Weighted Anderson clusters for the spin-(1, 3/2) Heisenberg dimerized J₁–J₂ chain

Each cell n ∈ ℤ has spins aₙ and bₙ of lengths 1 and 3/2 (ħ = 1), and

H = Σₙ [aₙ·bₙ + 0.5 bₙ·aₙ₊₁ + 0.75 (aₙ·aₙ₊₁ + bₙ·bₙ₊₁)].

Bound the ground-state energy per cell, e, by sharing each coupling among its copies in a finite cluster, equally and then optimally.

Gaps come from the printed, rounded bounds.

If the translates of K add up to H, then e is at least K's lowest level. All bounds are verified and rounded outwards. On the consecutive sites a₁, b₁, a₂, b₂ (written a₁…b₂), equal shares give

K = (1/2) (a₁·b₁ + a₂·b₂ + b₁·a₂) + (3/4) (a₁·a₂ + b₁·b₂).

For total spin 0, with a₁ + b₁ of length ½, 3/2 or 5/2, the matrix is [[−187/48, −5√2/6, 0], [−5√2/6, −739/240, −3√6/10], [0, −3√6/10, −237/80]]. The lowest sectors of K begin at −4.8392 for total spin 0 (3 multiplets), −4.199 for 1 (7), −2.928 for 2 (8) and −1.025 for 3 (6). So e ≥ −4.840.

On b₁…b₃, equal shares give

K = (1/2) (a₂·b₂ + a₃·b₃) + (1/4) (b₁·a₂ + b₂·a₃) + (3/4) a₂·a₃ + (3/8) (b₁·b₂ + b₂·b₃).

The lowest sectors of K begin at −4.218 for total spin ½ (15 multiplets), −4.448 for 3/2 (24), −3.553 for 5/2 (24) and −2.233 for 7/2 (18). So e ≥ −4.448.

The lowest multiplet has ⟨a₂·b₂⟩ = −1.67 and ⟨a₃·b₃⟩ = −1.87; ⟨b₁·a₂⟩ = 0.99 and ⟨b₂·a₃⟩ = 1.21; ⟨b₁·b₂⟩ = −2.723 and ⟨b₂·b₃⟩ = −2.741. To first order, moving part of a positive coupling to a copy with a higher mean raises the level, though the joint optimum need not follow this for every copy. Optimizing and rounding gives

K = 0.8 a₂·b₂ + 0.2 a₃·b₃ − 0.1 b₁·a₂ + 0.6 b₂·a₃ + 0.75 a₂·a₃ + 0.3 b₁·b₂ + 0.45 b₂·b₃.

The lowest sectors of K begin at −3.693 for total spin ½, −4.338 for 3/2, −4.317 for 5/2 and −3.728 for 7/2. So e ≥ −4.338. This cluster's −4.334 in the table below uses the shares before rounding.

Matrix-product states of bond dimension χ give e ≤ −3.740 (χ = 2), −3.971 (χ = 4), −4.037 (χ = 8), −4.062 (χ = 16), −4.068 (χ = 32) and −4.069 (χ = 48). For 6 of the 10 clusters tried, picked by their results, the table has the lower bound with equal shares, that level's total spin, and the bound with optimized shares. A gap is the distance to −4.069 as a fraction of |e| ≈ 4.069.

cluster | spins | states | equal shares | total spin | gap | optimized | gap | time
a₁…b₂ | 4 | 144 | −4.840 | 0 | 19% | −4.840 | 19% | 0.01 s
b₁…b₃ | 5 | 576 | −4.448 | 3/2 | 9.3% | −4.334 | 6.5% | 0.05 s
b₁…a₄ | 6 | 1728 | −4.238 | 5/2 | 4.2% | −4.226 | 3.9% | 0.1 s
b₁…b₄ | 7 | 6912 | −4.305 | 1 | 5.8% | −4.208 | 3.4% | 0.2 s
a₁…b₄ | 8 | 20736 | −4.322 | 0 | 6.2% | −4.174 | 2.6% | 3 s
b₁…a₅ | 8 | 20736 | −4.251 | 0 | 4.5% | −4.203 | 3.3% | 1 s

So −4.174 ≤ e ≤ −4.069. The lower bound comes from the row a₁…b₄, by a separate certificate that is not printed. On b₁…a₄ optimizing gains 0.012. With the rest kept equal, reweighting aₙ·bₙ alone recovers 3% of the unrounded gain; bₙ·aₙ₊₁ alone, 80%; aₙ·aₙ₊₁ and bₙ·bₙ₊₁ alone, 8% (separate gains need not add up).

On a₁…b₄, the rounded shares below, listed from left to right, prove e ≥ −4.175. This cluster's −4.174 in the table above uses the shares before rounding. At the optimum, some state of the lowest level gives all copies of a term one mean. The means are uncertified.

term | copies' means at equal shares | new shares | common mean at the optimum | trial state
aₙ·bₙ | −2.16, −1.72, −1.73, −2.11 | 0.04, 0.46, 0.47, 0.03 | −1.985 | −1.983
bₙ·aₙ₊₁ | 1.34, 1.09, 1.33 | 0.19, 0.19, 0.12 | 1.391 | 1.264
aₙ·aₙ₊₁ | −1.21, −1.22, −1.36 | 0.26, 0.36, 0.13 | −1.191 | −1.120
bₙ·bₙ₊₁ | −2.96, −2.47, −2.85 | 0.14, 0.37, 0.24 | −2.655 | −2.505

Periodic rings have the uncertified energies per cell −3.4947 for 3 cells (above [−4.174, −4.069]) and −4.1739 for 4 (inside).

With coupling J on aₙ·aₙ₊₁ and bₙ·bₙ₊₁, the cluster b₁…b₃ has these rounded best shares. The upper bounds use χ ≤ 16.

J | equal-share bound | shares of aₙ·bₙ | bₙ·aₙ₊₁ | bₙ·bₙ₊₁ | e ≥ | e ≤
0.375 | −2.997 | 0.8, 0.2 | 0.1, 0.4 | 0.15, 0.225 | −2.952 | −2.865
1.125 | −6.130 | 0.75, 0.25 | −0.25, 0.75 | 0.5, 0.625 | −6.015 | −5.478
1.5 | −7.890 | 0.75, 0.25 | −0.25, 0.75 | 0.75, 0.75 | −7.793 | −6.960
2.25 | −11.513 | 0.75, 0.25 | −0.25, 0.75 | 1.125, 1.125 | −11.446 | −9.999